Second-order bounds on the C8–C9 π bond order in trans-cinnamaldehyde

trans-Cinnamaldehyde, C₉H₈O, has the SMILES O=C/C=C/c1ccccc1, whose order numbers its heavy atoms. It is held planar, with these (y, z) in Å: O1 (−0.42, 4.70), C2 (0.26, 3.69), C3 (−0.28, 2.33), C4 (0.54, 1.26), C5 (0.19, −0.16), C6 (1.22, −1.12), C7 (0.93, −2.48), C8 (−0.40, −2.91), C9 (−1.44, −1.97), C10 (−1.15, −0.61). Hydrogens lie on the outer bisectors, with C–H = 1.09 Å. Ĥ is the Coulomb Hamiltonian of 8 of its 10 valence π electrons (62 electrons in all are frozen) in 8 orbitals: π₂² π₃² π₄² π₅² of Hartree–Fock (RHF) in 6-31G, and the lowest 4 of the 5 virtual π combinations closest to the STO-3G space. Its rounded integrals define a finite-basis problem, not the continuum one. Energies are in Eh, with totals counted from E(RHF) = −420.152 Eh. The Fock levels are π₂ −0.522 (20% on O1), π₃ −0.421 (28% on C4), π₄ −0.354, π₅ −0.320 (23% on C3), π₆ 0.123 (23% on C4), π₇ 0.219, π₈ 0.240 (23% on C2) and π₉ 0.350 (29% on C3). Percentages are uncertified weights of orbitals on atoms and, below, of vectors in excitations i → a of the RHF determinant (only the largest are listed).

ψ is the lowest of 1764 ¹A′ states (in Cs), and A is the C8–C9 π bond order, ½(u†v + v†u) summed over spin, for their atomic p_x orbitals u and v. Operators are projected on these states. Atomic orbitals are the valence STO-3G functions, projected on all valence π orbitals, inactive ones included, and Löwdin-orthogonalized. Enclose ⟨A⟩ in ψ with a width quadratic in the error of the trial states φ: the normalized Møller–Plesset wavefunctions through a given order. A sharp floor under the second level may be used. Bounds are rounded outwards. Widths are taken from the printed bounds; other table entries, intermediate steps and diagnostics use unrounded values.

As exceptions, shares of the width and ratios quoted in the text come from the printed numbers. The bound s on the sine of φ's angle to ψ is rounded up.

The one-electron matrix of A has the rounded eigenvalues −0.379, 0 (×6), 0.471, and the frozen electrons add 0.058. Filling the unrounded ones from either end with 4 pairs gives A₋ = −0.71 ≤ A ≤ A₊ = 1. The second ¹A′ level (45% π₄ → π₆), rounded down, is β = 0.202. A verified Cholesky factorization of Ĥ − β plus a rank-one term proves that only ψ lies below it (this step needs the whole matrix, and is not timed below). Let E and a be the means in φ, r = (Ĥ − E)φ, σ = ‖r‖ and f = (A − a)φ. By Temple and Eckart, the sine of φ's angle to ψ is at most s = σ/√(σ² + (β − E)²).

For x ⊥ φ, subtracting [Ĥ, |x⟩⟨φ| − |φ⟩⟨x|] from A leaves ⟨A⟩ unchanged since ψ is an eigenstate (the hypervirial theorem). In φ, the mean becomes a′ = a − 2⟨r, x⟩ and the spread ρ = ‖f − Kx‖, where K is Ĥ − E projected off φ. Splitting ψ along and across φ then puts ⟨A⟩ between a′ ∓ 2sρ + s²(A∓ − a′ ∓ 2σ‖x‖), and solving Kx ≈ f removes the term linear in s.

Order 4 has E = −0.0666 and σ = 0.01316, so s = 0.01316/√(0.01316² + 0.2686²) ≈ 0.0490. It has a = 0.63110, ‖f‖ = 0.3952 and ⟨r, f⟩ = 0.000463. On f, K has mean 0.44829 and root mean square 0.50757, so the best multiple is x = (0.44829/0.50757²) f = 1.74 f, with ρ = 0.3952×√(1 − (0.44829/0.50757)²) ≈ 0.185. With x minimizing ρ among m vectors f, Kf, …:
m | ms | ρ | ‖x‖ | a′ | 2sρ | lower | upper
0 | – | 0.395 | 0 | 0.63110 | 0.0387 | 0.589 | 0.671
1 | 5 | 0.185 | 0.688 | 0.62949 | 0.0181 | 0.608 | 0.649
2 | 13 | 0.0787 | 1.02 | 0.62911 | 0.00770 | 0.618 | 0.638
4 | 22 | 0.0239 | 1.12 | 0.62935 | 0.00234 | 0.6237 | 0.6327
8 | 33 | 0.00270 | 1.14 | 0.62936 | 0.000264 | 0.6258 | 0.6306
16 | 52 | 2.71×10⁻⁵ | 1.14 | 0.62935 | 2.65×10⁻⁶ | 0.6260 | 0.6304

At m = 8 the bounds are 0.62936 − 0.000264 − 0.00239×(1.339 + 0.030) and 0.62936 + 0.000264 + 0.00239×(0.371 + 0.030). The two terms in ρ are then 11% of the width, against 94% at m = 0. The last x is 27% π₅ → π₇, 19% π₄ → π₈ and 18% π₄ → π₆, and its largest contributions to a′ − a are −0.00027 (π₅² → π₆²), −0.00020 (π₅² → π₆ π₈) and −0.00014 (π₃ π₅ → π₆ π₈).

Diagonalization gives 0.629240, from which these errors are counted. Each row uses the first m within 15% of its best width (before clipping to A's range), and the last column divides its width by 0.0216, the distance from RHF's 0.6508 to the uncertified true 0.6292 (A₋ or A₊ marks a bound no better than that):
φ | dimension | σ | s | error of a | of the last a′ | width at m = 0 | m used | lower | upper | relative width
RHF | 1 | 0.229 | 0.750 | 0.022 | 0.022 | 1.7 | 1 | −0.6 | A₊ | 74
order 1 | 153 | 0.0893 | 0.328 | 0.013 | 0.0044 | 0.68 | 8 | 0.46 | 0.70 | 11
order 2 | 1195 | 0.0451 | 0.168 | 0.0067 | 0.0012 | 0.31 | 8 | 0.589 | 0.645 | 2.6
order 3 | 1747 | 0.0241 | 0.0897 | 0.0036 | 0.00037 | 0.16 | 8 | 0.617 | 0.634 | 0.79
order 4 | 1764 | 0.0132 | 0.0490 | 0.0019 | 0.00011 | 0.082 | 8 | 0.6258 | 0.6306 | 0.22
order 6 | 1764 | 0.00396 | 0.0148 | 0.00045 | 9.7×10⁻⁶ | 0.025 | 16 | 0.62895 | 0.62934 | 0.018
order 8 | 1764 | 0.00117 | 0.00437 | 9.4×10⁻⁵ | 8.8×10⁻⁷ | 0.0071 | 16 | 0.629215 | 0.629249 | 0.0016

From order 1 to order 8, s falls 75-fold, the plain width 96-fold and the corrected one 7100-fold. The RHF value, 0.6508354, is first excluded by order 2, and order 8 proves that correlation in this space lowers ⟨A⟩ by 0.021586 to 0.021621. Of the uncertified shift, −0.0216, changes of occupation (chiefly π₃ −0.046, π₄ −0.056, π₅ −0.070, π₆ +0.070 and π₇ +0.057) supply −0.0202. The other −0.0014 is off-diagonal, A_pq times the density matrix, with its largest terms from π₈–π₉ (2×0.0876×(−0.0106) ≈ −0.0019), π₆–π₈ (2×0.0606×(−0.0117) ≈ −0.0014) and π₂–π₆ (2×0.0395×0.0138 ≈ 0.0011).